Two-dimensional He₂³⁺ at a bond length of 4, odd in x and z: a lower bound from the local energy, built term by term

An electron moves in the xz plane around two fixed nuclei on the z axis: A, of charge 2, at z = −2, and B, of charge 2, at z = 2. Its distances are a from A and b from B. E is the lowest level that is odd in x and z. In atomic units, without the constant Coulomb energy between A and B,
  H = −∇²/2 + V, with V = −2/a − 2/b.
A large variational calculation gives E ≈ −1.33607 (computed), and the continuum for this symmetry starts at 0. The task is to prove a lower bound without a basis set.

The configurations are |a − b| ≤ 4 ≤ a + b. Let c = (a² + b² − 16)/(2ab), the cosine of the angle between the directions to A and B. Also z = (a² − b²)/8. The lowest state is unique and has no nodes beyond those that its symmetry forces, so it is χ times a function of a and b that is symmetric in a and b, where χ = xz. As ∇²χ = 0, ∇²(χf) = χΔf, where Δf = ∇²f + 2∇χ·∇f/χ. Then
  |∇a|² = 1, |∇b|² = 1, ∇a·∇b = c, Δa = 4/(az) + 5/a, Δb = 5/b − 4/(bz).

The local energy of φ = χ exp(−S) is
  W = Hφ/φ = V + ΔS/2 − |∇S|²/2.
For any state ψ of this form, integration by parts gives ⟨ψ|H − W|ψ⟩ = ∫|∇ψ − ψ∇φ/φ|²/2 ≥ 0, so E ≥ inf W (Barta's inequality). Here S must be finite inside the region. It may have cusps, but no kink across a line, which would add a delta function to W. W is concave in the coefficients of S, so optimizing them is a convex problem with one constraint for each configuration, and only a few constraints are active. Adding a multiple of f to S changes W at the rate Δf/2 − ∇S·∇f. It can raise the best bound by at most its coefficient times the sum of these rates, weighted by the active constraints' Lagrange multipliers. Limits are for ε → 0⁺. Where W diverges, the constraint is that its leading coefficient is not negative, and the rates are those of that coefficient. The rates use the printed coefficients. Multipliers and optimized values are only computed. The multipliers add up to 1, apart from those where W diverges, and negligible ones are left out. “Proved” means that W ≥ the bound, with its denominators cleared, was verified rigorously for all configurations by Bernstein subdivision. Proved bounds are rounded down, and the gaps and their percentages come from the bounds and E as printed.

Start with S = α(a + b), for which
  W = 2α/(az) − 2α/(bz) + (5α − 4)/(2a) + (5α − 4)/(2b) − α² − α²c.
With α = 1.34, E ≥ −3.6 is proved, which leaves a gap of 2.3 to the computed E.
At the optimum, the active constraints are:
  (1) a = 1/ε + 4, b = 1/ε (far away, on the axis, on the side of B): W → −2α², multiplier 1
  (2) a = 4 + ε, b = ε (at B): εW → 3α/2 − 2, multiplier 3.6

Each new term comes from a scan of simple ones, with constants sized from the variational wave function. Every candidate in turn is added, with all the coefficients roughly optimized, and one is picked by how much of the gap it closes, with a penalty for a long Δf. The other candidates shown are sampled afterwards, favouring those that gain, but leaving out any that beat it or nearly tie. Pairs of the candidates shown are tried too, though some may be skipped. A pair is kept only if it looks clearly better than those tried that include the term picked and have no tiny coefficient. The search also tries dropping a term that it added earlier, or changing any constant in it. These tries are reported only when they are adopted.

Round 1. About 40 candidates are tried for a term βf, including these:
  f = a² + b², Δf = 24. It makes ε²W → −8β² at a = 1/ε + 4, b = 1/ε, so β = 0.
  f = ln(3 + a) + ln(3 + b), Δf = 4/(az(3 + a)) + 5/(a(3 + a)) − 1/(3 + a)² − 4/(bz(3 + b)) + 5/(b(3 + b)) − 1/(3 + b)².
  f = ln(30 + a²) + ln(30 + b²), Δf = 8/(z(30 + a²)) + 12/(30 + a²) − 4a²/(30 + a²)² − 8/(z(30 + b²)) + 12/(30 + b²) − 4b²/(30 + b²)².
  f = (a − b)⁶, Δf = 12(56 − 5a² + 10ab − 5b²)(a − b)⁴/(ab).
  f = (a − b)⁴, Δf = 32(10 − a² + 2ab − b²)(a − b)²/(ab).
  f = ab, Δf = −4a/(bz) + 4b/(az) + 5a/b + 5b/a + 2c. It makes ε²W → −2β² at a = 1/ε + 4, b = 1/ε, so β = 0.
  f = ab/(20 + ab), Δf = −40(60 + ab)(8 − a² − b²)/(ab(20 + ab)³).
With all the coefficients optimized again:
  f | rates at (1), (2) | weighted sum | best β | bound
  ln(3 + a) + ln(3 + b) | 0, 0.5 | 1.8 | 6.4 | −1.51
  ln(30 + a²) + ln(30 + b²) | 0, 0 | 0 | no gain (meaning under about 1% of what is left to gain)
  (a − b)⁶ | 0, −9200 | −33000 | −0.00011 | −1.93
  (a − b)⁴ | 0, −380 | −1400 | −0.0023 | −1.78
  ab/(20 + ab) | 0, 0.3 | 1.1 | 4.9 | −1.60
Keep ln(3 + a) + ln(3 + b), so that S = α(a + b) + β(ln(3 + a) + ln(3 + b)).
With β = 6 and α = −0.33, E ≥ −1.52 is proved, which leaves a gap of 0.18.
At the optimum, the active constraint is:
  (1) a = 4.37, b = 0.88 (on the side of B): multiplier 1

Round 2. About 30 candidates are tried for a term γf, including these:
  f = ab/(20 + a + b).
  f = (a − b)²/(30 + (a − b)²), Δf = 120(720 − 98a² + 196ab − 98b² − a⁴ + 4a³b − 6a²b² + 4ab³ − b⁴)/(ab(30 + a² − 2ab + b²)³).
  f = (a − b)², Δf = 8a/(bz) − 8b/(az) + 24 − 10a/b − 10b/a − 4c.
One more from the sample is left out, because its weighted sum of rates is unreliable.
With all the coefficients optimized again:
  f | rate at (1) | best γ | bound
  ab/(20 + a + b) | 0.064 | 2.2 | −1.438
  (a − b)²/(30 + (a − b)²) | −0.087 | −0.40 | −1.487
  (a − b)² | −4.0 | −0.041 | −1.377
Keep (a − b)², so that S = α(a + b) + β(ln(3 + a) + ln(3 + b)) + γ(a − b)².
With γ = −0.04, β = 1.5 and α = 0.62, E ≥ −1.379 is proved, which leaves a gap of 0.043.
At the optimum, the active constraints are:
  (1) a = 5.03, b = 1.36 (on the side of B): multiplier 0.69
  (2) a = 3.35, b = 0.65 (between A and B, on the side of B): multiplier 0.31

Round 3. Try other constants in the term ln(3 + a) + ln(3 + b), written as ln(k + a) + ln(k + b):
  k = 0.5: −1.400
  k = 1: −1.392
  k = 10: −1.369
Keep k = 10, so that S = α(a + b) + β(ln(10 + a) + ln(10 + b)) + γ(a − b)².
With γ = −0.04, β = 8 and α = 0.265, E ≥ −1.371 is proved, which leaves a gap of 0.035.
At the optimum, the active constraints are:
  (1) a = 4.68, b = 1.32 (on the side of B): multiplier 0.79
  (2) a = 3.47, b = 0.53 (between A and B, on the side of B): multiplier 0.21

Round 4. About 30 candidates are tried for a term δf, including these:
  f = 1/(a + b), Δf = −3/(ab(a + b)).
  f = 1/(a² + b²), Δf = −8(16 + a² + b²)/(a² + b²)³.
  f = (a − b)⁴.
  f = b/(3 + a) + a/(3 + b), Δf = −4/(bz(3 + a)) + 5/(b(3 + a)) − 4b/(az(3 + a)²) − 5b/(a(3 + a)²) − 2c/(3 + a)² + 2b/(3 + a)³ + 4/(az(3 + b)) + 5/(a(3 + b)) + 4a/(bz(3 + b)²) − 5a/(b(3 + b)²) − 2c/(3 + b)² + 2a/(3 + b)³.
One more from the sample is left out, because its weighted sum of rates is unreliable.
With all the coefficients optimized again:
  f | rates at (1), (2) | weighted sum | best δ | bound
  1/(a + b) | 0.040, −0.20 | −0.010 | −1.3 | −1.356
  1/(a² + b²) | 0.017, −0.085 | −0.0044 | −0.63 | −1.368
  (a − b)⁴ | 2.7, 230 | 50 | 0.00021 | −1.361
  b/(3 + a) + a/(3 + b) | −0.075, 0.47 | 0.039 | 0.29 | −1.363
Keep 1/(a + b), so that S = α(a + b) + β(ln(10 + a) + ln(10 + b)) + γ(a − b)² + δ/(a + b).
With δ = −1.3, γ = −0.05, β = 1.7 and α = 0.72, E ≥ −1.356 is proved, which leaves a gap of 0.020.
At the optimum, the active constraints are:
  (1) a = 3.89, b = 0.73 (on the side of B): multiplier 0.54
  (2) a = 5.01, b = 1.78 (on the side of B): multiplier 0.46

Round 5. About 25 candidates are tried for a term ηf, including these:
  f = (a − b)⁴.
  f = ln(1 + a) + ln(1 + b), Δf = 4/(az(1 + a)) + 5/(a(1 + a)) − 1/(1 + a)² − 4/(bz(1 + b)) + 5/(b(1 + b)) − 1/(1 + b)².
  f = ab/(20 + ab).
  f = 1/(a² + b²).
With all the coefficients optimized again:
  f | rates at (1), (2) | weighted sum | best η | bound
  (a − b)⁴ | 90, 20 | 58 | 0.00031 | −1.3402
  ln(1 + a) + ln(1 + b) | 0.30, −0.41 | −0.027 | −0.097 | −1.3541
  ab/(20 + ab) | 0.088, −0.12 | −0.0077 | −0.84 | −1.3526
  1/(a² + b²) | −0.0094, 0.016 | 0.0023 | 1.0 | −1.3539
Keep (a − b)⁴, so that S = α(a + b) + β(ln(10 + a) + ln(10 + b)) + γ(a − b)² + δ/(a + b) + η(a − b)⁴.
With η = 0.0003, δ = −1.5, γ = −0.0576, β = 0.94 and α = 0.7669, E ≥ −1.3404 is proved, which leaves a gap of 0.0043.
At the optimum, the active constraints are:
  (1) a = 3.73, b = 0.95 (on the side of B): multiplier 0.63
  (2) a = 5.9, b = 1.9 (on the axis, on the side of B): multiplier 0.27
  (3) a = 4.62, b = 0.62 (on the axis, on the side of B): multiplier 0.1

Round 6. About 25 candidates are tried for a term ζf, including these:
  f = (a − b)⁶.
  f = ab/(a + b), Δf = −(32 − 5a² + 5ab − 5b²)/(ab(a + b)).
  f = ab/(5 + a + b).
  f = a/(3 + a) + b/(3 + b), Δf = 4/(az(3 + a)) + 5/(a(3 + a)) − 4/(z(3 + a)²) − 7/(3 + a)² + 2a/(3 + a)³ − 4/(bz(3 + b)) + 5/(b(3 + b)) + 4/(z(3 + b)²) − 7/(3 + b)² + 2b/(3 + b)³.
With all the coefficients optimized again:
  f | rates at (1), (2), (3) | weighted sum | best ζ | bound
  (a − b)⁶ | 2500, −3300, −13000 | −620 | −0.0000053 | −1.3377
  ab/(a + b) | 0.010, −0.49, 0.65 | −0.061 | −0.023 | −1.3391
  ab/(5 + a + b) | 0.061, −0.36, 0.40 | −0.019 | −0.079 | −1.3389
  a/(3 + a) + b/(3 + b) | 0.024, −0.16, 0.10 | −0.018 | −0.075 | −1.3393
Keep (a − b)⁶, so that S = α(a + b) + β(ln(10 + a) + ln(10 + b)) + γ(a − b)² + δ/(a + b) + η(a − b)⁴ + ζ(a − b)⁶.
With ζ = −0.0000053, η = 0.00049, δ = −1.47, γ = −0.0598, β = 1.02 and α = 0.7607, E ≥ −1.33776 is proved, which leaves a gap of 0.0017.
At the optimum, the active constraints are:
  (1) a = 4.14, b = 0.73 (on the side of B): multiplier 0.4
  (2) a = 3.33, b = 1.2 (on the side of B): multiplier 0.31
  (3) a = 5.81, b = 1.89 (on the side of B): multiplier 0.29

Round 7. About 25 candidates are tried for a term κf, including these:
  f = ab/(20 + ab).
  f = 1/(a² + b²).
  f = ln(30 + a²) + ln(30 + b²).
  f = b/(3 + a) + a/(3 + b).
With all the coefficients optimized again:
  f | rates at (1), (2), (3) | weighted sum | best κ | bound
  ab/(20 + ab) | 0.0848, −0.00250, −0.146 | −0.0092 | −0.15 | −1.33664
  1/(a² + b²) | 0.0061, −0.038, 0.015 | −0.0050 | −0.17 | −1.33726
  ln(30 + a²) + ln(30 + b²) | 0.059, 0.20, −0.26 | 0.010 | 0.12 | −1.33680
  b/(3 + a) + a/(3 + b) | −0.068, 0.32, −0.12 | 0.037 | 0.039 | −1.33674
Keep ab/(20 + ab), so that S = α(a + b) + β(ln(10 + a) + ln(10 + b)) + γ(a − b)² + δ/(a + b) + η(a − b)⁴ + ζ(a − b)⁶ + κab/(20 + ab).
With κ = −0.15, ζ = −0.000005, η = 0.000472, δ = −1.22, γ = −0.05923, β = 2.029 and α = 0.70175, E ≥ −1.33666 is proved, which leaves a gap of 0.00059.

In all, S = 0.70175(a + b) + 2.029(ln(10 + a) + ln(10 + b)) − 0.05923(a − b)² − 1.22/(a + b) + 0.000472(a − b)⁴ − 0.000005(a − b)⁶ − 0.15ab/(20 + ab)
gives E ≥ −1.33666. The gap is 0.026% of the first one, and 0.044% of the binding energy. Optimized, all the terms give −1.33664, and leaving out one that was added earlier would give:
  without ln(10 + a) + ln(10 + b): −1.3395
  without (a − b)²: −1.401
  without 1/(a + b): −1.3447
  without (a − b)⁴: −1.3434
  without (a − b)⁶: −1.3390